Temple's bound for an excited level of HeH₄⁵⁺ as a centred square

Nucleus 1 (charge 2) is at (0,0,0); nuclei 2–5 (charge 1) are at height z = 0, 4 from the z axis, at azimuths 0°, 90°, 180° and 270°. They are held fixed. An electron in ℝ³, at distances r₁, …, r₅ from them, has H = −½Δ − 2/r₁ − 1/r₂ − 1/r₃ − 1/r₄ − 1/r₅ in atomic units. We enclose the lowest level E that transforms like z under D₄h, about the centroid, from a trial function's mean ⟨H⟩ and variance σ².

Bounds are rounded outwards (lower ones down, upper ones up), and gaps come from the printed numbers. Each basis's ⟨H⟩ and Eckart's numerator are rounded up, and ρ and Eckart's denominator down.

The point group D₄h makes the sites within {2–5} equivalent. The distances, which the sums use unrounded, are
site | to 1 | to 2 | to 3 | to 4 | to 5 | others' charge/distance, summed
1 | 0 | 4 | 4 | 4 | 4 | 1.00
2 | 4 | 0 | 5.66 | 8 | 5.66 | 0.979

All trial functions below have E's symmetry. If ρ is at most the next level of that symmetry, then ⟨(H−E)(H−ρ)⟩ ≥ 0, so E ≥ ⟨H⟩ − σ²/(ρ − ⟨H⟩) once ⟨H⟩ < ρ. Birman–Schwinger with N Sturmian shells on each of the 5 sites and a bounded tail certifies these floors under the first three such levels:
N | lowest | second | third | time
2 | −2.73 | −2.35 | −2.01 | 10 ms
4 | −1.66 | −1.24 | −1.09 | 10 ms
6 | −1.46 | −1.03 | −0.836 | 10 ms
8 | −1.44 | −0.980 | −0.804 | 20 ms
12 | −1.43 | −0.968 | −0.798 | 80 ms
20 | −1.426 | −0.9651 | −0.7967 | 1.4 s
So take ρ = −0.966.

Now give each site Gaussians with exponents 0.012×2.5ʲ, j = 0–16 for p, 0–7 for d and 2–5 for f, and keep their combinations of that symmetry; the interval integrals take 3.3 s. Temple uses the Ritz vector, and Lehmann's bound is Temple's maximized over the basis, which grows in j or in angular momentum, whichever gives the smaller σ². The split is the percentage of σ² within 0.1 of a site, from 0.1 to 1, and beyond 1 (uncertified).
basis | size | ⟨H⟩ | σ² ≤ | split | Temple | Lehmann | its gap/(−E)
p, j≤4 | 10 | −1.4134 | 0.0495 | 1/79/20 | −1.525 | −1.456 | 3.0%
p, j≤6 | 14 | −1.4230 | 0.00971 | 9/63/28 | −1.445 | −1.441 | 1.3%
p, j≤8 | 18 | −1.42319 | 0.00319 | 13/7/80 | −1.4302 | −1.4294 | 0.44%
pd, j≤8 | 26 | −1.42463 | 0.00207 | 18/10/72 | −1.4292 | −1.4288 | 0.29%
pdf, j≤8 | 38 | −1.425521 | 0.000684 | 56/28/16 | −1.42701 | −1.42646 | 0.066%
pdf, j≤11 | 44 | −1.425523 | 0.000148 | 10/15/75 | −1.42585 | −1.42574 | 0.015%
pdf, j≤16 | 54 | −1.425523 | 0.000139 | 4/17/79 | −1.42583 | −1.42572 | 0.014%
In the last row Temple's bound is 0.000139/0.460 ≈ 0.00030 under ⟨H⟩, and beats the Sturmian floor −1.426.

Raising the top exponent from 18 to 286 divides σ² by 4.6 and lifts Temple's bound by 0.0012, while the unrounded ⟨H⟩ moves by 2×10⁻⁶. In the row p, j≤4, Lehmann's vector cuts Temple's error, measured from −1.425523, 3.3-fold although only 60% of it is the wanted state; 37% is the last row's second Ritz state, at −0.965.

Leaving out some of the 54 functions moves the two unrounded bounds as follows:
left out | ⟨H⟩ rises by | Lehmann falls by
j>8 | 1.7×10⁻⁶ | 0.00074
exponents up to 0.03 | 7.1×10⁻⁷ | 9.2×10⁻⁷
d | 0.00017 | 0.00048
f | 0.00088 | 0.0017
those on {1} | 0.14 | 0.0049
those on {2–5} | 0.00077 | 0.00075

The second level's floor from N = 2, −2.35, is under E itself and can't serve as ρ. With ρ = −1.24 from N = 4, Temple's last gap would be 0.00075 in place of 0.00030. Lehmann's method with two levels under ρ = −0.797 gives E ≥ −1.42567. Its floor for the second level of this symmetry is no better than the Sturmian one, which, with the second Ritz value, puts that level in [−0.96510, −0.96452], which is [0.46042, 0.46115] above E. By Eckart's inequality, at most (⟨H⟩ − E)/(ρ − E) ≤ 0.00015/0.459 ≤ 0.00033 of the last Ritz vector's squared norm lies outside the true state. Altogether −1.42567 ≤ E ≤ −1.425523.